Choosing N-representability conditions beyond P, Q and G: 11 electrons in 8 orbitals of TiFH⁺ with its Ti–F bond stretched to 2.80 Å

TiFH⁺, linear at the metal, with its Ti–F bond stretched from 1.77 to 2.80 Å. It lies along z. Bond lengths in Å: Ti–H 1.73. We keep 11 electrons in 8 localized ROHF/def2-SVP orbitals of the doublet, and freeze the other 20. Filled in the mean field: 1 = s(F), 2 = px(F), 3 = py(F), 4 = σ(Ti–H), 5 = pz(F). Half filled: 6 = dδ(Ti). Empty: 7 = dyz(Ti), 8 = σ*(Ti–H).

H = Σ h_pq E_pq + ½ Σ (pq|rs)(E_pq E_rs − δ_qr E_ps), where E_pq = a_p†a_q + b_p†b_q, and a and b annihilate up and down electrons. Our bounds are for this finite model, defined by these rounded integrals, with h_pq = h_qp, (pq|rs) = (qp|rs) = (rs|pq) and all others zero. Repulsion integrals under 4 were replaced by their mean field. All energies are in millihartree.
h11 = −7194, h22 = −6351, h33 = −6351, h44 = −2813, h55 = −5891, h66 = −3210, h77 = −3249, h88 = −3183, h14 = −113, h15 = −65, h18 = 250, h37 = 239, h45 = 86, h48 = −309, h58 = −846
(11|11) = 876, (11|22) = 840, (11|33) = 840, (11|44) = 139, (11|55) = 749, (11|66) = 186, (11|77) = 197, (11|88) = 251, (22|22) = 869, (22|33) = 784, (22|44) = 138, (22|55) = 701, (22|66) = 185, (22|77) = 194, (22|88) = 243, (33|33) = 869, (33|44) = 138, (33|55) = 701, (33|66) = 185, (33|77) = 195, (33|88) = 243, (44|44) = 528, (44|55) = 155, (44|66) = 385, (44|77) = 395, (44|88) = 416, (55|55) = 701, (55|66) = 211, (55|77) = 221, (55|88) = 263, (66|66) = 732, (66|77) = 626, (66|88) = 451, (77|77) = 633, (77|88) = 447, (88|88) = 426
(12|12) = 169, (13|13) = 169, (15|15) = 145, (18|18) = 18, (23|23) = 43, (25|25) = 37, (28|28) = 5, (35|35) = 37, (37|37) = 5, (38|38) = 5, (45|45) = 4, (46|46) = 7, (47|47) = 12, (48|48) = 122, (58|58) = 56, (67|67) = 26, (68|68) = 15, (78|78) = 11
(11|14) = 16, (11|15) = 19, (11|18) = −42, (11|37) = −47, (11|45) = −9, (11|48) = 31, (11|58) = 160, (22|14) = 15, (22|15) = 22, (22|18) = −38, (22|37) = −43, (22|45) = −8, (22|48) = 30, (22|58) = 146, (33|14) = 15, (33|15) = 22, (33|18) = −38, (33|37) = −50, (33|45) = −8, (33|48) = 30, (33|58) = 146, (44|14) = −11, (44|15) = −14, (44|37) = 13, (44|45) = 14, (44|48) = −68, (44|58) = −47, (55|14) = 14, (55|15) = 21, (55|18) = −28, (55|37) = −35, (55|45) = −11, (55|48) = 37, (55|58) = 134, (66|15) = −22, (66|37) = 23, (66|45) = −19, (66|48) = 127, (66|58) = −55, (77|15) = −23, (77|37) = 24, (77|45) = −18, (77|48) = 116, (77|58) = −53, (77|68) = 6, (88|14) = −4, (88|15) = −23, (88|18) = −6, (88|37) = 10, (88|45) = −4, (88|48) = 15, (88|58) = −29
(12|25) = 7, (12|28) = −9, (13|17) = −12, (13|35) = 7, (13|38) = −9, (14|48) = 4, (14|58) = 4, (15|18) = 43, (15|37) = −5, (15|45) = 6, (15|48) = −5, (15|58) = 12, (18|58) = −10, (25|28) = 11, (35|38) = 11, (37|48) = 5, (37|58) = −14, (45|48) = −20, (46|68) = 10, (47|67) = −4, (47|78) = 8, (48|58) = −4, (67|78) = −4

How cheaply can we bound the energy E of the lowest doublet to within 1? The variational 2-RDM (two-electron reduced density matrix) lower bound, or bootstrap, is a semidefinite program. Its unknowns are the one- and two-body moments (expectation values), and it minimizes ⟨H⟩ under conditions that the true state meets. The moments that it finds, the minimizer, need not be those of any state. They can be taken real, and averaged over spin rotations and the changes of orbitals' signs that leave H unchanged. For an open shell, averaging over rotations makes the program smaller but the bound weaker. We start with the sum rules ⟨N⟩ = 11, ⟨E_pq N⟩ = 11⟨E_pq⟩ and ⟨S²⟩ = ¾, and with ⟨O†O⟩ ≥ 0 for every O that removes two electrons (the P condition), adds two (Q) or moves one (G). At each step we try further conditions, going on to larger ones, up to a limit, if none gains much. We shortlist them by their results, and from that list keep the cheapest that meets the target, or else the cheapest that gains at least nine tenths as much as the best.

For orbital 1, say, α1 = a1†a1, β1 = b1†b1, α1′ = 1 − α1, n1 = E11, m1 = 2 − n1, q1 = n1 − 1, S1 is its spin, and z1, s1 and d1 project on zero, single and double occupation. A configuration lists the number of electrons in each orbital. The upper bound comes from a truncated configuration-interaction (CI) trial state, here CI in the configurations 22222100, 22202102, 22122110, 22212101, 22220102, 22121111, 22112111 and 22212020, at −34760.28. Its main configurations, with their weights rounded down, are 22222100 96.8%, 22202102 2.0%, 22122110 0.38%, 22212101 0.33%, 22220102 0.21%, 22121111 0.12%. We build several such states with the help of full CI, which is affordable here, and pick one with a small error. Full CI also guides the search, by showing how much is left to gain. Numbers are computed in floating point unless they are called proved. Proved bounds are rounded outwards. Unproved energies and gains can be off by 1 in their last digit, as we round them so that they add up. Working uses the printed numbers, an expectation value given without working uses the unrounded moments, and a 0 may be a small number rounded.

Step 1. P, Q and G give −34764.37, which leaves a gap of 4.09. We show a few of the moments, rounded, in units of 10⁻⁴. We mostly pick ones that differ a lot from the trial state's, or that a test below depends on.
moment | meaning | trial state | minimizer
n7 | electrons in dyz(Ti) | 63 | 460
q6 | excess electrons in dδ(Ti) | −3 | −6
n7n8 | electrons in dyz(Ti) times electrons in σ*(Ti–H) | 19 | 470
q6n7 | excess electrons in dδ(Ti) times electrons in dyz(Ti) | −6 | −103
S5·S6 | spin correlation of pz(F) and dδ(Ti) | 0 | −108
E85 | an electron from pz(F) to σ*(Ti–H) | 31 | −260
E87² | a pair from dyz(Ti) to σ*(Ti–H) | 0 | 133
Against the trial state, the minimizer changes the terms of H that move no electrons by +10.0. Among the others, it saves most on moving an electron from pz(F) to σ*(Ti–H) (−4.7), then an electron from σ(Ti–H) to σ*(Ti–H) (−2.3), then a pair from pz(F) to σ*(Ti–H) (−1.7).

To find the numbered tests, we scan thousands of simple inequalities at the minimizer, and pick a few that it breaks, favouring short ones with a large estimated gain.

(1) X = 2 q6 + n7 takes integer values, so X² ≥ X.
⟨X⟩ = ⟨2 q6 + n7⟩ = 2(−6) + 460 = 448
⟨X²⟩ = ⟨4 + n7 − 4 s6 + 2 d7 + 4 q6n7⟩ = 40000 + 460 − 4(9973) + 2(49) + 4(−103) = 254
⟨½X(X − 1)⟩ = ½(254) − ½(448) = −97, which is impossible. The trial state gives 0.

(2) An orbital that is empty or doubly occupied acts as a spin ½ (Anderson's pseudospin), which adding a pair flips. W = ¼[(n7 − 1)(n8 − 1) + (E78² + E87²)] is a product of the pseudospins of dyz(Ti) and σ*(Ti–H). It is ¼ or −¾ if neither is singly occupied, and otherwise 0. So W ≤ ¼(1 − s7).
⟨¼(1 − s7) − W⟩ = ⟨¼ n8 + ½ d7 − ¼ n7n8 − ½ E87²⟩ = ¼(536) + ½(49) − ¼(470) − ½(133) = −25.5, which is impossible. The trial state gives 123.

(3) An odd number of electrons in px(F) and dyz(Ti) leaves a net spin. With Y = m2 + 2 q6 + n7 − 1 and T = S2 − S7, Y + 2Tz is odd, so its square is at least 1, and averaging over rotations gives 3Y² + 4T² ≥ 3.
⟨Y²⟩ = ⟨5 − m2 − 4 q6 − n7 + 2 z2 − 4 s6 + 2 d7 + 4 m2q6 + 2 m2n7 + 4 q6n7⟩ = 50000 − 0 − 4(−6) − 460 + 2(0) − 4(9973) + 2(49) + 4(0) + 2(0) + 4(−103) = 9358
⟨T²⟩ = ⟨¾ s2 + ¾ s7 − 2 S2·S7⟩ = ¾(0) + ¾(361) − 2(0) ≈ 271
⟨3Y² + 4T² − 3⟩ = 3(9358) + 4(271) − 30000 = −842, which is impossible. The trial state gives 0.

Erdahl's T1 condition is ⟨O†O + OO†⟩ ≥ 0 for any sum O of products of three annihilators. The three-body terms cancel. T2 is like T1, but for products of a creator followed by two annihilators. Braces limit O to some orbitals. Three sets in braces give the orbitals for each of O's three factors. Doublet or quartet limits O to that spin. We can ask that a few orbitals have a positive reduced density matrix, with only the electron numbers and spins that the other orbitals can complete. Its higher moments are new unknowns, shared with any other condition on those orbitals.
A condition's cost is its number of Lagrange multipliers: one for an equation or inequality, and r(r + 1)/2 for each spin block with r rows, which makes 6304 for P, Q and G. Its least eigenvalue is that of its matrix at the current minimizer, in the moments' units, with a row for each distinct product of operators. Its gain is the rise in the bound when we add it and solve again. A density matrix has a row for each allowed state. Higher moments are chosen to make the least eigenvalue as large as possible, even where kept conditions share them.
To search for good orbitals for a type of condition, we estimate the gains of many choices, solve with up to three of the most promising, and list the best. Other candidates may just take the orbitals of a numbered test. In all we solve with 14 conditions, and list 10.
condition | cost | least eigenvalue | gain
(1) alone | 1 | – | 0.16
(3) alone | 1 | – | 0.15
density matrix of {6,7} | 15 | −8.7 | 0.18
(2) for every choice of orbitals | 56 | – | 0.03
density matrix of {2,6,7} | 104 | −2.3 | 0.18
T1 on {4,5,6,8} | 220 | −92 | 1.30
quartet T2 on {4,5,6,8} | 300 | −52 | 1.07
density matrices of {4,6,8}, {4,7,8} and {5,7,8} | 312 | −9.6 | 1.64
quartet T1 on {1,3,4,5,6,7,8} | 630 | −26 | 0.16
T2 on {6,7,8}†{4,8}{4,5,6,8} | 786 | −86 | 1.01
We keep the density matrices of {4,6,8}, {4,7,8} and {5,7,8}, and the gap falls to 2.45.

Step 2.
moment | meaning | trial state | minimizer
n7 | electrons in dyz(Ti) | 63 | 297
q6 | excess electrons in dδ(Ti) | −3 | 30
q6n7 | excess electrons in dδ(Ti) times electrons in dyz(Ti) | −6 | −95
S3·S7 | spin correlation of py(F) and dyz(Ti) | −41 | −134
E85 | an electron from pz(F) to σ*(Ti–H) | 31 | −287

(4) This tests the amplitude for moving two electrons from dδ(Ti) to py(F) and dyz(Ti) with the T1 operators u = a6b6a7 and v = a3a7b7, writing (u,v) for ⟨u†v + vu†⟩.
(u,u) = ⟨α6β6α7 + α6′β6′α7′⟩ = ⟨½ − ½ q6 − ½ s6 + ½ q6n7⟩ = 5000 − ½(30) − ½(9949) + ½(−95) = −37, which is already impossible
(v,v) = ⟨α3α7β7 + α3′α7′β7′⟩ = ⟨½ m3 + d7 − ½ m3n7⟩ = ½(210) + 43 − ½(239) = 28.5
(u,v) = ⟨−a3†b7†b6a6⟩ = ⟨−½ E36E76⟩ = −½(21) = −10.5
For O = 5u + v, (O,O) = 25(−37) + 28.5 + 10(−10.5) = −1001.5, which is impossible. The trial state gives 3.1.

(5) X = q6 + n7, the electrons in dδ(Ti) and dyz(Ti) less 1, takes integer values, so X² ≥ X.
⟨X⟩ = ⟨q6 + n7⟩ = 30 + 297 = 327
⟨X²⟩ = ⟨1 + n7 − s6 + 2 d7 + 2 q6n7⟩ = 10000 + 297 − 9949 + 2(43) + 2(−95) = 244
⟨½X(X − 1)⟩ = ½(244) − ½(327) = −41.5, which is impossible. The trial state gives 0.

We solve with 11 conditions, and list 8.
condition | cost | least eigenvalue | gain
(4) alone | 1 | – | 0.12
(5) alone | 1 | – | 0.23
T1 on {4,5,6,8} | 220 | −23 | 0.38
T1 on {4,5,7,8} | 220 | −25 | 0.50
quartet T2 on {4,5,6,8} | 300 | −18 | 0.17
density matrices of {3,5,6}, {3,6,7} and {4,5,8} | 312 | −2.7 | 0.90
T2 on {4,5,8}†{5,8}{4,5,8} | 345 | −9.5 | 0.08
quartet T1 on {1,3,4,5,6,7,8} | 630 | −15 | 0.04
We keep the density matrices of {3,5,6}, {3,6,7} and {4,5,8}, and the gap falls to 1.55.

Step 3.
moment | meaning | trial state | minimizer
m3 | holes in py(F) | 57 | 144
n7 | electrons in dyz(Ti) | 63 | 237
m5n8 | holes in pz(F) times electrons in σ*(Ti–H) | 98 | 155
S5·S8 | spin correlation of pz(F) and σ*(Ti–H) | −10 | −29
E85 | an electron from pz(F) to σ*(Ti–H) | 31 | −151

(6) An odd number of electrons in s(F), σ(Ti–H), pz(F) and σ*(Ti–H) leaves a net spin. With Y = m1 + m4 + m5 − n8 − 1 and T = S1 + S4 + S5 + S8, Y + 2Tz is odd, so 3Y² + 4T² ≥ 3.
⟨Y²⟩ = ⟨1 − m1 − m4 − m5 + 3 n8 + 2 z1 + 2 z4 + 2 z5 + 2 d8 + 2 m1m4 + 2 m1m5 − 2 m1n8 + 2 m4m5 − 2 m4n8 − 2 m5n8⟩ = 9949
⟨T²⟩ = ⟨¾ s1 + ¾ s4 + ¾ s5 + ¾ s8 + 2 S1·S4 + 2 S1·S5 + 2 S1·S8 + 2 S4·S5 + 2 S4·S8 + 2 S5·S8⟩ = 33
⟨3Y² + 4T² − 3⟩ = 3(9949) + 4(33) − 30000 = −21, which is impossible. The trial state gives 196. Mixing in 21/217 ≈ 10% of the trial state would repair it, so alone it can close at most that much of the gap.

We solve with 10 conditions, and list 6.
condition | cost | least eigenvalue | gain
(6) alone | 1 | – | 0.00
T1 on {3,4,6,7} | 220 | −9.4 | 0.02
quartet T2 on {4,5,6,8} | 300 | −13 | 0.11
density matrices of {4,5,6}, {5,6,8} and {6,7,8} | 312 | −2.3 | 0.17
quartet T1 on {1,3,4,5,6,7,8} | 630 | −7.1 | 0.01
T2 on {4,5,8}†{6,8}{4,5,6} | 681 | −18 | 0.11
We keep the density matrices of {4,5,6}, {5,6,8} and {6,7,8}, and the gap falls to 1.38.

Step 4.
moment | meaning | trial state | minimizer
m3 | holes in py(F) | 57 | 135
n7 | electrons in dyz(Ti) | 63 | 207
S3·S7 | spin correlation of py(F) and dyz(Ti) | −41 | −83
E85 | an electron from pz(F) to σ*(Ti–H) | 31 | −141
E73E85 | electrons from py(F) to dyz(Ti) and from pz(F) to σ*(Ti–H) | 704 | 1006
Against the trial state, the minimizer changes the terms of H that move no electrons by +4.75. Among the others, it saves most on moving an electron from pz(F) to σ*(Ti–H) (−2.56), then two electrons from py(F) and pz(F) to dyz(Ti) and σ*(Ti–H) (−0.85).

T2′ extends T2 by letting each of its two squares add its own single annihilators, on any of the same orbitals, to O.
We solve with 15 conditions, and list 9.
condition | cost | least eigenvalue | gain
quartet T1 on {1,3,4,5,7,8} | 210 | −0.18 | 0.00
T1 on {3,4,6,7} | 220 | −4.2 | 0.00
quartet T2 on {4,5,6,8} | 300 | −7.9 | 0.06
density matrices of {2,3,7}, {2,4,7} and {2,7,8} | 312 | 0 | 0.00
T2 on {1,4,5,6,8}†{6}{4,5,8} | 585 | −8.7 | 0.08
density matrix of {3,4,5,8} | 847 | −0.22 | 0.22
T1 on {1,4,5,7,8} | 875 | −1.9 | 0.02
density matrices of {3,4,5,8} and {4,5,6,8} | 1694 | −0.39 | 0.29
T2′ on {4,5,6,8}†{4,8}{4,5,6,8} | 1806 | −13 | 0.11
We keep the density matrices of {3,4,5,8} and {4,5,6,8}, and the gap falls to 1.09.

We stop here, as the bound is within 0.3 of the exact energy.

These four additions cost 2630, and fall short of the target. Leaving out each addition in turn would lose 0.04, 0.06, 0.04 and 0.29. For comparison, P, Q and G would leave 2.19 with all of T1 at a cost of 15792, or 0.94 with all of T2′ at a cost of 164856.

For the member of the multiplet with Sz = S, which S₊ annihilates, instead of the average over rotations, P, Q and G alone would cost 18200 and leave an energy gap of 2.58.

For the conditions that we kept, the Lagrange multipliers write H as a constant plus terms with nonnegative expectation values (a sum-of-squares certificate, too long to print). Rounding them and the trial state, checking in exact arithmetic and rounding the result outwards proves −34761.38 ≤ E ≤ −34760.28.
Evaluating the certificate in the trial state shows where the remaining gap is, rounded so as to add up: 0.07 in P, 0.35 in Q, 0.40 in G, 0.15 in the density matrices of {4,6,8}, {4,7,8} and {5,7,8}, 0.02 in the density matrices of {4,5,6}, {5,6,8} and {6,7,8} and 0.10 in the density matrices of {3,4,5,8} and {4,5,6,8}. The other condition has under 0.01. Full CI gives −34761.14, so 0.86 of the gap is the trial state's own error.